A particle in a polyomino of 14 squares

· · A · · ·
· · B C D E
· F G H I J
· K · · · L
M N · · · ·

A to N are unit squares. Bound the lowest eigenvalue λ of the continuum −∇² in the lettered region, with ψ = 0 on its walls. How much does λ rise when one square is removed?

Bounds, including those on each rise, are rounded outwards (lower ones down, upper ones up). Gaps and rises come from the printed bounds.

Enlarging the region lowers λ, so the enclosing 6×5 box gives λ ≥ π²(1/36 + 1/25) ≥ 0.6689. Rounding it into a disc of the same area 14 also lowers it (Faber–Krahn), so λ ≥ 2.4048²π/14 ≥ 1.297. Along a wall-to-wall chord of length ℓ, the kinetic energy is at least π²/ℓ² per unit probability. Summed over the axis-parallel chords through a point, 1/ℓ² is 1/25 + 1/9 = 34/225 in F, G and J; 1/16 + 1/9 = 25/144 in B and E; 1/25 + 1/4 = 29/100 in H and I; 1/16 + 1/4 = 5/16 in C and D; 1/9 + 1/4 = 13/36 in N; 1/9 + 1 = 10/9 in A, K and L; and no less in M. So λ ≥ 34π²/225 ≥ 1.491.

The inscribed 4×2 rectangle BCDEGHIJ gives λ ≤ 5π²/16 ≤ 3.085. A better trial state mixes the normalized ground states of four rectangles, each extended by zero: u₁ on BCDEGHIJ (4×2, level 3.085), u₂ on FGHIJ (5×1, level 10.27), u₃ on ABG (1×3, level 10.97) and u₄ on EJL (1×3, level 10.97). Where they overlap, (∫uᵢuⱼ, ∫∇uᵢ·∇uⱼ) is (0.558, 1.60) for u₁u₂; (0.194, 0.334) for u₁u₃ and u₁u₄; (0.163, 0.244) for u₂u₃; (0.124, 0.187) for u₂u₄. These are rounded to the safe side, and ψ = 50u₁ + u₂ + 2u₃ + 2u₄ has ∫ψ² ≥ 2643.548 and ∫|∇ψ|² ≤ 8105.854, so λ ≤ 3.067.

Hersch's method gives each shared edge its own number p, and adds p∫ψ² over that edge to the energy on one side and −p∫ψ² on the other, which changes nothing in total. Each square then separates into intervals with these Robin coefficients at their ends (∞ at walls), and λ is at least the lowest square's level. The table gives each interval's two coefficients and its ground state, with rounded constants and coordinates measured within the square, and adds up the exact levels, each rounded down.

square | x ends: ground state | y ends: ground state | level ≥
A | (∞, ∞): sin(πx) | (−2.66, ∞): sinh(2.63(1−y)) | 9.869 − 6.931 = 2.938
B | (∞, −0.28): sin(1.37x) | (−0.19, 2.66): sin(1.02(1−y) + 0.37) | 1.874 + 1.041 = 2.915
C | (0.28, 0.04): cos(0.547x − 0.47) | (0.07, ∞): sin(1.61(1−y)) | 0.298 + 2.605 = 2.903
D | (−0.04, 0.78): cos(0.751x + 0.053) | (−0.06, ∞): sin(1.53(1−y)) | 0.564 + 2.345 = 2.909
E | (−0.78, ∞): sin(0.795(1−x)) | (−0.09, ∞): sin(1.51(1−y)) | 0.631 + 2.284 = 2.915
F | (∞, −1.81): sinh(1.69x) | (2.63, ∞): sin(2.40(1−y)) | −2.860 + 5.767 = 2.907
G | (1.81, −0.6): sin(0.297x + 0.16) | (∞, 0.19): sin(1.68y) | 0.088 + 2.833 = 2.921
H | (0.6, 0.07): cos(0.760x − 0.67) | (∞, −0.07): sin(1.52y) | 0.577 + 2.325 = 2.902
I | (−0.07, 0.47): cos(0.568x + 0.12) | (∞, 0.06): sin(1.61y) | 0.323 + 2.585 = 2.908
J | (−0.47, ∞): sin(1.20(1−x)) | (2.66, 0.09): sin(1.22y + 0.43) | 1.431 + 1.478 = 2.909
K | (∞, ∞): sin(πx) | (1.81, −2.63): cosh(2.64y + 0.84) | 9.869 − 6.944 = 2.925
L | (∞, ∞): sin(πx) | (∞, −2.66): sinh(2.63y) | 9.869 − 6.931 = 2.938
M | (∞, −2.66): sinh(2.63x) | (∞, ∞): sin(πy) | −6.931 + 9.869 = 2.938
N | (2.66, ∞): sin(2.41(1−x)) | (∞, −1.81): sinh(1.69y) | 5.789 − 2.860 = 2.929

Hence λ ≥ 2.902, set by H. Subdividing tightens this. Each row below uses the optimal p on its grid for the lower bound, and Rayleigh–Ritz with piecewise biquadratic functions for the upper one. Graded parts grow as 1:3:5:… from both ends.

parts per side | numbers p | functions | lower | upper | gap/upper | time
1 | 16 | 33 | 2.908 | 3.020 | 3.7% | 6 ms
2 equal | 88 | 177 | 2.941 | 2.992 | 1.7% | 20 ms
4 equal | 400 | 801 | 2.963 | 2.987 | 0.80% | 40 ms
8 equal | 1696 | 3393 | 2.9747 | 2.9848 | 0.34% | 0.1 s
8 graded | 1696 | 3393 | 2.9791 | 2.9840 | 0.16% | 0.1 s
16 graded | 6976 | 13953 | 2.9823 | 2.9838 | 0.050% | 0.6 s

The certificate's 2.902 closes 95% of the gap between the chords' 1.491 and the upper bound 2.9838.

Removing a square can only raise λ. The same method encloses the new level, here for seven of the squares, favouring the well-occupied ones, beside the (uncertified) probability that each held before. Rises are measured from [2.9823, 2.9838].

removed | probability | lower | upper | rise
A | 0.1% | 3.019 | 3.021 | 1.1% to 1.3%
C | 20% | 4.481 | 4.490 | 50% to 51%
D | 19% | 4.292 | 4.304 | 43% to 45%
E | 4.3% | 3.349 | 3.354 | 12% to 13%
G, which cuts off FKMN | 5.9% | 3.416 | 3.421 | 14% to 15%
H | 20% | 4.494 | 4.502 | 50% to 51%
I | 19% | 4.285 | 4.297 | 43% to 45%